Matching powers in a factorization for a five-term power-law potential in three dimensions

A particle in three dimensions has H = −∇² + V with V = 9r⁴ + 6r³ + 7r² − 16r − 4/r (ħ²/2m = 1). E₀ is its lowest energy with angular momentum ℓ = 1. Choose the factorization so as to cancel as much of V as possible. Does it give E₀ exactly?

Bounds are rounded outwards (lower ones down, upper ones up). Percentages come from the rounded numbers as printed.

Writing ψ = rYf(r), with Y a spherical harmonic, makes f a radial function in 5 dimensions, with ∇²f = f″ + 4f′/r and weight r⁴.

For real W(r), integrating ‖f′ + Wf‖² by parts gives H = A†A + U, with A = d/dr + W and U = V + div W − W², where div W = W′ + 4W/r (it is enough to treat f that vanish near r = 0). As A†A ≥ 0, E₀ ≥ inf U, and a number lies under U if the difference can be written with no negative term. Take W = ar² + br + k, and cancel the coefficients in U of
  r⁴: 9 − a² = 0, take a = 3
  r³: 6 − 2ab = 6 − 6b = 0, so b = 1
  r²: −2ak − b² + 7 = 6 − 6k = 0, so k = 1

With W = 3r² + r + 1,
  div W = 18r + 5 + 4/r and W² = 9r⁴ + 6r³ + 7r² + 2r + 1
  U = 4
is constant. A annihilates χ = exp(−∫W), and χ = e^(−r³ − r²/2 − r) has finite energy. So E₀ = 4 exactly.

For comparison: the state f = e^(−a²r²/2) has ⟨rⁿ⁺²⟩/⟨rⁿ⟩ = (n + 5)/(2a²) and ⟨r⟩ = 8/(3√π·a), and kinetic energy 5a²/2. So ⟨H⟩ = 5a²/2 + 315/(4a⁴) + 48/(√π·a³) + 35/(2a²) − 128/(3√π·a) − 16a/(3√π), which has a minimum near a = 2.20, and a = 9/4 gives E₀ ≤ 405/32 + 2240/729 + 1024/(243√π) + 280/81 − 512/(27√π) − 12/√π < 4.095. That is too high by 0.79% of the kinetic energy (12.0).